A one-dimensional complex ABCD with contact forces

The real line holds one particle A of mass 1 and charge −1, one particle B of mass 5 and charge 1, one particle C of mass 1 and charge 1 and one particle D of mass 4 and charge 6. H = Σpᵢ²/2mᵢ + Σgᵢⱼδ(xᵢ − xⱼ) over six pairs (ħ = 1), with the charges' products g(AB) = −1, g(AC) = −1, g(AD) = −6, g(BC) = 1, g(BD) = 6 and g(CD) = 6. Is ABCD stable, and where is the bottom E of its spectrum?

Decimal bounds are rounded outwards (lower ones down, upper ones up). Percentages come from the printed bounds.

A pair of reduced mass μ has the cusp exp(−κ|x|), with κ = −μg: κ(AB) = 1 × 5/6 = 5/6, κ(AC) = 1 × 1/2 = 1/2, κ(AD) = 6 × 4/5 = 24/5, κ(BC) = −1 × 5/6 = −5/6, κ(BD) = −6 × 20/9 = −40/3 and κ(CD) = −6 × 4/5 = −24/5. So AB is bound at −½ × 5/6 × 1 = −5/12, AC is bound at −½ × 1/2 × 1 = −1/4 and AD is bound at −½ × 24/5 × 6 = −72/5.

Hall–Post: the internal kinetic energy is the sum of the pairs' relative ones with weights (mᵢ + mⱼ)/11, and each weight divides that pair's energy. Dropping the BC, BD and CD repulsion leaves E ≥ −(5/12)/(6/11) − (1/4)/(2/11) − (72/5)/(5/11) = −30437/900 ≥ −33.8189.

Barta: E is at least the least Hψ/ψ of any positive ψ. The product ψ of the six cusps cancels every δ, and decays in each gap at the rate a = Σκ of the pairs spanning it. With vᵢ = −∂ᵢ ln ψ/mᵢ, the twelve orderings up to reflection have
ordering | a | v | Hψ/ψ = −Σ½mv²
ABCD | 92/15, −133/15, −40/3 | −92/15, 3, 67/15, −10/3 | −5513/75
ABDC | 92/15, −133/15, −77/15 | −92/15, 3, −14/15, −77/15 | −4217/75
ACBD | 92/15, 0, −40/3 | −92/15, 92/15, 8/3, −10/3 | −17464/225
ACDB | 92/15, 0, −40/3 | −92/15, 92/15, 10/3, −8/3 | −17464/225
ADBC | 92/15, −84/5, −77/15 | −92/15, 86/15, −7/3, −77/15 | −25051/225
ADCB | 92/15, −84/5, −40/3 | −92/15, 86/15, −52/15, −8/3 | −24376/225
BACD | −40/3, −133/15, −40/3 | 8/3, −67/15, 67/15, −10/3 | −13489/225
BADC | −40/3, −133/15, −77/15 | 8/3, −67/15, −14/15, −77/15 | −9601/225
BCAD | −40/3, −84/5, −40/3 | 8/3, 52/15, −52/15, −10/3 | −11704/225
BDAC | −40/3, 0, −77/15 | 8/3, −10/3, 77/15, −77/15 | −14929/225
CABD | −77/15, 0, −40/3 | 77/15, −77/15, 8/3, −10/3 | −14929/225
CBAD | −77/15, −84/5, −40/3 | 77/15, 7/3, −52/15, −10/3 | −12379/225
The least value, in ADBC, proves E ≥ −25051/225 ≥ −111.3378. The rate between AD and BC is −84/5, so ψ is not normalizable and is no trial state.

The v need not be a gradient. Squaring ∂ᵢ + mᵢvᵢ proves E ≥ −max Σ½mv² whenever the separation speeds of two neighbours, before and after their exchange, add up to at least −2g: 2 for AB, 2 for AC, 12 for AD, −2 for BC, −12 for BD and −12 for CD. The optimum rounds to this, with v reversed and negated in mirror images.
ordering | v | Σ½mv²
ABCD | −3.99, 0.35, 2.31, −0.01 | 10.93455
ABDC | −4.97, 0.99, 0, 0 | 14.8007
ACBD | −4.04, 3.16, 0.2, −0.02 | 13.2544
ACDB | −3.6, 3.58, 0.02, −0.02 | 12.89
ADBC | −4.86, 1.22, 0, 0 | 14.7866
ADCB | −4.83, 1.2, −0.05, 0.01 | 14.54595
BACD | −0.45, −2.19, 4.41, 0.01 | 12.62855
BADC | −0.39, −4.35, 1.57, 0 | 14.7713
BCAD | −0.02, −0.41, −4.7, 1.3 | 14.51005
BDAC | 0, −1.22, 4.86, 0 | 14.7866
CABD | −0.01, −4.97, 0.99, 0 | 14.80075
CBAD | 0, −0.39, −4.35, 1.57 | 14.7713
In ADBC, for instance, AD has 6.08 + 5.92 = 12 with DABC, DB has −1.22 − 0.99 = −2.21 with ABDC and BC has 0 + 0.06 = 0.06 with ADCB. Hence E ≥ −14.80075.

For an upper bound, let the rate in a gap depend freely on the two groups that it separates: a = 4.8 for A–BCD, 0.01 for B–ACD, 0.01 for C–ABD, 4.8 for D–ABC, 4.8 for AB–CD, 4.8 for AC–BD and 0.01 for AD–BC.
ordering | probability, rounded to sum to 1 | v | Σ½mv² | contacts Σga
ABCD | under 0.0001 | −4.8, 0, 0, 1.2 | 14.40 | −4.8 + 4.8 + 28.8 = 28.8
ABDC | 0.0004 | −4.8, 0, 1.1975, 0.01 | 14.39 | −4.8 + 28.8 + 0.06 = 24.06
ACBD | under 0.0001 | −4.8, 0, 0, 1.2 | 14.40 | −4.8 + 4.8 + 28.8 = 28.8
ACDB | 0.0004 | −4.8, 0, 1.1975, 0.002 | 14.39 | −4.8 + 28.8 + 0.06 = 24.06
ADBC | 0.1664 | −4.8, 1.1975, 0, 0.01 | 14.39 | −28.8 + 0.06 + 0.01 = −28.73
ADCB | 0.1664 | −4.8, 1.1975, 0, 0.002 | 14.39 | −28.8 + 0.06 + 0.01 = −28.73
BACD | 0.0004 | −0.002, −4.79, 0, 1.2 | 14.35 | −0.01 − 4.8 + 28.8 = 23.99
BADC | 0.1664 | −0.002, −4.79, 1.1975, 0.01 | 14.34 | −0.01 − 28.8 + 0.06 = −28.75
BCAD | 0.1664 | −0.002, 0, −4.79, 1.2 | 14.35 | 0.01 − 0.01 − 28.8 = −28.8
BDAC | 0.1664 | −0.002, −1.1975, 4.79, 0.01 | 14.34 | 0.06 − 28.8 − 0.01 = −28.75
CABD | 0.0004 | −0.01, −4.79, 0, 1.2 | 14.35 | −0.01 − 4.8 + 28.8 = 23.99
CBAD | 0.1664 | −0.01, 0, −4.79, 1.2 | 14.35 | 0.01 − 0.01 − 28.8 = −28.8
The unrounded entries give E ≤ −14.3266, and sums of 3, 8 and 24 such functions give −14.3775, −14.3866 and −14.3900 (1.1 s).

Against E ≤ −72/5, the energy of separated fragments, relative gaps are 135% for Hall–Post, 673% for Barta and 2.7% for the unrounded v, whose bound is −14.7830 (30 ms). Dropping the BC repulsion costs less than 0.002. Dropping the BD repulsion lowers that to −15.508. Dropping the CD repulsion lowers that to −15.100.

The same bound on the fragments gives thresholds of at least −14.7830 for C + ABD, at least −14.4001 for B + ACD, −72/5 for AD + BC, at least −0.6575 for D + ABC, −5/12 for AB + CD, −1/4 for AC + BD and 0 for A + BCD. The upper bound is not below the value for C + ABD, so stability is left open.